A correlation in the three-state Potts ferromagnet in a field on the Lieb lattice

The infinite Lieb lattice has sites A, B and C in each cell (x,y). The bonds are A–B, A–B(−1,0), A–C, A–C(0,−1) and their translates, where a bare letter means cell 0. Each site has a colour a, b or c. δᵢⱼ is 1 for equal colours, uᵢ is 1 for colour a, and both are otherwise 0. The Boltzmann weight has a factor 4^δᵢⱼ for each bond and (4/3)^uᵢ for each site. Bound ⟨δᵢⱼ⟩ on sites A and C, averaged over the lattice's symmetries, in any periodic Gibbs state.

Bounds are rounded outwards (lower ones down, upper ones up), and the gaps between them come from the printed numbers.

Averaging over lattice symmetries and exchanging b and c keeps a state Gibbs. In a Gibbs state any finite set of free sites has Boltzmann probabilities given its boundary (the Dobrushin–Lanford–Ruelle equations), but the boundary's distribution is unknown. So any quantity's average lies between its least and greatest conditional mean, and terms that average to zero by symmetry may be added to it first. The tables give these conditional means, with one boundary state for each distinct row of means, and in each ⟨X⟩ is the wanted average.

Let site 0 = B be free, with the boundary 1 = A, 2 = A(1,0). Take X = (δ₀₁ + δ₀₂)/2.
boundary | odds a:b:c | X
aa | 64:3:3 | 32/35
ab | 16:12:3 | 14/31
bb | 4:48:3 | 48/55
bc | 1:3:3 | 3/7
X is least at bc, so ⟨X⟩ ≥ 3/7. X is greatest at aa, so ⟨X⟩ ≤ 32/35.

Let sites 0 = B(−1,0) and 1 = A be free, with the boundary 2 = A(−1,0), 3 = B, 4 = C, 5 = C(0,−1). Take X = δ₀₁ and Y = (δ₀₂ + δ₁₃ + δ₁₄ + δ₁₅)/4. By symmetry ⟨X⟩ = ⟨Y⟩.
boundary | X | Y | X − (3/5)(X − Y) | X + (1/5)(X − Y)
aaaa | 748/823 | 0.9698 | 0.945 | 0.897
aaab | 0.86471 | 0.69100 | 0.760 | 0.8995
aabb | 0.606 | 0.549 | 0.572 | 0.617
aabc | 164/233 | 409/932 | 0.545 | 0.757
abbb | 236/575 | 0.839 | 0.668 | 0.325
abbc | 244/535 | 0.533 | 0.502 | 0.441
baaa | 0.5224 | 0.8265 | 0.705 | 0.462
baab | 409/682 | 0.5506 | 0.570 | 0.610
baac | 0.528 | 268/497 | 0.535 | 0.526
babb | 649/805 | 0.64503 | 0.710 | 0.838
babc | 244/373 | 0.403 | 0.503 | 0.704
bacc | 0.4868 | 0.5107 | 0.5011 | 0.482
bbbb | 0.865 | 0.951 | 0.917 | 0.848
bbbc | 628/775 | 507/775 | 0.717 | 0.842
bbcc | 4/7 | 0.534 | 0.549 | 0.579
bccc | 0.4434 | 0.8219 | 0.671 | 0.368
X − (3/5)(X − Y) is least at bacc, so ⟨X⟩ ≥ 0.5011. X + (1/5)(X − Y) is greatest at aaab, so ⟨X⟩ ≤ 0.8995.

Let sites 0 = C(0,−1), 1 = B(−1,0) and 2 = A be free, with the boundary 3 = A(0,−1), 4 = A(−1,0), 5 = B, 6 = C. Take X = (δ₀₂ + δ₁₂)/2, Y = (δ₀₅ + δ₁₆)/2, V = δ₅₆ and W = (δ₀₃ + δ₁₄ + δ₂₅ + δ₂₆)/4. By symmetry ⟨Y⟩ = ⟨V⟩ and ⟨X⟩ = ⟨W⟩.
boundary | X | Y | V | W | X − (1/14)(Y − V) − (3/19)(X − W) | X − (4/5)(Y − V) + (5/2)(X − W)
aaaa | 0.904768 | 0.907097 | 1 | 0.944521 | 0.918 | 0.87971
aaab | 0.832 | 0.470 | 0 | 0.668 | 0.773 | 0.866
aabb | 0.5377 | 0.2766 | 1 | 0.6511 | 0.607 | 0.833
aabc | 0.6293 | 0.1505 | 0 | 0.4847 | 0.596 | 0.870
abaa | 0.7068 | 0.6937 | 1 | 0.7982 | 0.743 | 0.723
abab | 0.6712 | 0.6581 | 0 | 0.5678 | 0.608 | 0.403
abac | 0.643 | 0.476 | 0 | 0.534 | 0.592 | 0.535
abba | 0.6712 | 0.2547 | 0 | 0.5678 | 0.637 | 0.726
abbb | 0.6317 | 0.5810 | 1 | 0.7815 | 0.685 | 0.592
abbc | 0.590 | 0.199 | 0 | 0.508 | 0.563 | 0.636
abca | 0.643 | 0.257 | 0 | 0.534 | 0.607 | 0.710
abcb | 0.59015 | 0.40530 | 0 | 0.50832 | 0.548 | 0.470
abcc | 0.4764 | 0.3243 | 1 | 0.6360 | 0.550 | 0.618
bbaa | 0.5577 | 0.4489 | 1 | 0.6461 | 0.611 | 0.778
bbab | 0.7519 | 0.4586 | 0 | 0.5967 | 0.695 | 0.773
bbac | 0.5874 | 0.2356 | 0 | 0.4474 | 0.548 | 0.749
bbbb | 0.8568 | 0.8535 | 1 | 0.9063 | 0.875 | 0.850
bbbc | 124/163 | 0.440 | 0 | 0.606 | 0.705 | 0.796
bbcc | 0.515 | 0.336 | 1 | 0.625 | 0.580 | 0.771
bcaa | 0.5337 | 0.4628 | 1 | 0.6455 | 0.590 | 0.684
bcab | 0.5969 | 0.2547 | 0 | 0.4926 | 0.562 | 0.654
bcac | 0.5969 | 0.4545 | 0 | 0.4926 | 0.54797 | 0.494
bcbb | 0.6444 | 0.6086 | 1 | 0.7678 | 0.692 | 0.649
bcbc | 0.6380 | 0.6258 | 0 | 0.5394 | 0.578 | 0.384
bccb | 0.6380 | 0.2279 | 0 | 0.5394 | 0.606 | 0.702
X − (1/14)(Y − V) − (3/19)(X − W) is least at bcac, so ⟨X⟩ ≥ 0.5479. X − (4/5)(Y − V) + (5/2)(X − W) is greatest at aaaa, so ⟨X⟩ ≤ 0.8798.

Using every such identity gives a linear program for the boundary states' probabilities. Each row below adds one set of free sites, which replaces any that it contains. Gaps are relative to |⟨δᵢⱼ⟩ − 1/3|, the distance from random states, which is 0.500 at the last row's midpoint.
region added | unknowns | ⟨δᵢⱼ⟩ ≥ | ⟨δᵢⱼ⟩ ≤ | gap | time
each single site | 17 | 0.524 | 0.906 | 76% | 0.01 s
B(−1,0), A | 28 | 0.648 | 0.875 | 45% | 0.01 s
B(−1,0), A, B | 20 | 0.750 | 0.868 | 24% | 0.01 s
C(0,−1), B(−1,0), A | 45 | 0.762 | 0.861 | 20% | 0.02 s
C(0,−1), B(−1,0), A, B | 28 | 0.790 | 0.861 | 14% | 0.02 s
C(0,−1), B(−1,0), A, B, C | 13 | 0.797 | 0.861 | 13% | 0.01 s
C(0,−1), B(−1,0), A, B, C, A(0,1) | 205 | 0.825 | 0.842 | 3.4% | 2 s

In row 6, the range is [0.608, 0.886] from one region and its own symmetries alone, [0.797, 0.861] with identities between single sites and the same with those between pairs. The largest shifts, in total variation, that each neighbour alone can cause in a site's distribution sum to as much as 4×108/209 ≈ 2.07, so Dobrushin's criterion does not apply. With the weight 4^(δᵢⱼ) changed to w^(δᵢⱼ), row 6 gives [0.468, 0.486] at w = 5/3, [0.597, 0.664] at w = 5/2, [0.726, 0.946] at w = 6 and [0.702, 0.984] at w = 10.